Bounds on the magnetization curve of the mixed-spin (1/2, 3/2) Heisenberg antiferromagnet on the two-sublattice hyperoctagon lattice

Spins 1/2 (A sites) and 3/2 (B sites) sit on the infinite hyperoctagon lattice (the cubic three-coordinated net (10,3)-a). Its 3D cell has eight sites (A1 to A4, B1 to B4), and B3(0,0,−1) is B3 shifted by (0,0,−1) cells. Each cell's twelve bonds are equivalent, with J = 1: A1–B1, A1–B2, A1–B3, A2–B1, A2–B3(0,0,−1), A2–B4, A3–B2(1,0,0), A3–B3, A3–B4(0,−1,1), A4–B1, A4–B2(0,1,0), A4–B4(−1,0,0).
H = Σ J Sᵢ·Sⱼ − h Σ Sᶻᵢ counts each bond once, with ħ = 1. Bound the ground-state energy per site e at every h ≥ 0, and the field h* at which all spins become polarized.

Decimal bounds and ranges are rounded outwards (lower ends down, upper ends up). Gaps come from the rounded bounds.

Let c be the mean of ⟨S·S⟩ over the bonds, and m that of ⟨Sᶻ⟩, which by site letter is m = (1/2)m(A) + (1/2)m(B). Then e = (3/2)c − hm. A piece with total spin T has Tᶻ ≤ T, so any rising line under its levels, plotted against T, is an operator inequality in Tᶻ. Averaged over the piece's symmetry copies, it holds for these means in any state. S₁, S₂, … are a piece's spins as listed, and a sum of spins shares its letter with its quantum number.

The bond A1–B1 has levels −5/4, 3/4 at T = 1, 2, so c ≥ max[−5/4, 2m(A) + 2m(B) − 13/4].
(a) On the three-arm star {A1, B1, B2, B3}, K = S₂+S₃+S₄ and T = S₁+K give S₁·K = (1/2)T(T+1) − (1/2)K(K+1) − 3/8. Its lowest level for each T is −3/4, −5/4, −7/4, −9/4, −11/4, 9/4 at T = 0, 1, 2, 3, 4, 5, and Tᶻ averages to m(A) + 3m(B). So
  3c ≥ max[−11/4, 5m(A) + 15m(B) − 91/4].

Minimizing e under these, with c ≤ 3/4, |m(A)| ≤ 1/2 and |m(B)| ≤ 3/2, gives a broken line:
h | optimal c | optimal m(A), m(B) | e ≥
0 to 6 | −11/12 | −1/4, 17/12 | −11/8 − (7/12)h
above 6 | 3/4 | 1/2, 3/2 | 9/8 − h
As e is concave in h, and its slope is at least −1, only the corners need proof, each by a positive combination of the inequalities:
  h = 0: e = (3/2)c ≥ −11/8
  h = 6: e = (3/2)(c − 2m(A) − 2m(B)) ≥ −39/8

Trial states give upper bounds. In the cone state the spins have azimuth 0° at A1, 0° at A2, 0° at A3, 0° at A4, 180° at B1, 180° at B2, 180° at B3, 180° at B4 in every cell, and one polar angle θ. So e ≤ −(9/8) sin²θ + (9/8) cos²θ − h cos θ, which is least at cos θ = (2/9)h, up to 1.
State 1 has A1, A2, A3 and A4 down and the rest up: c = −3/4 and m = 1/2, so e ≤ −9/8 − (1/2)h.
State 2 has all spins up: c = 3/4 and m = 1, so e ≤ 9/8 − h.

The pieces are added one at a time below. Gaps are relative to 1.125, the size of the trial energy at h = 0. The last column is what the inequalities allow once e is at most the trial energy, before that is rounded.
h | e ≥ from bonds | with (a) | e ≤ | gap | m over its saturated value
0 | −1.875 | −1.375 | −1.125 (state 1) | 22% | ≤ 0.63
1 | −2.375 | −1.959 | −1.625 (state 1) | 30% | 0.25 to 0.65
2 | −2.875 | −2.542 | −2.125 (state 1) | 37% | 0.37 to 0.69
3 | −3.375 | −3.125 | −2.625 (state 1) | 44% | 0.41 to 0.75
4 | −3.875 | −3.709 | −3.125 (state 1) | 52% | 0.43 to 0.88
5 | −4.375 | −4.292 | −3.875 (state 2) | 37% | 0.50 to 1.00

Above h = 6 the lower bound equals the polarized state's energy, so h* ≤ 6. The cone is lower than that state up to h = 9/2. Small tilts εu, with u = 3, 3, 3, 3, −1, −1, −1, −1 on A1, A2, A3, A4, B1, B2, B3, B4, do better. As Σ(uᵢ − uⱼ)² is 192, they change a cell's energy by ε²/2 times hΣSᵢuᵢ² − ΣJSᵢSⱼ(uᵢ − uⱼ)² = 24h − 144, which is negative for h < 6. So h* = 6 exactly.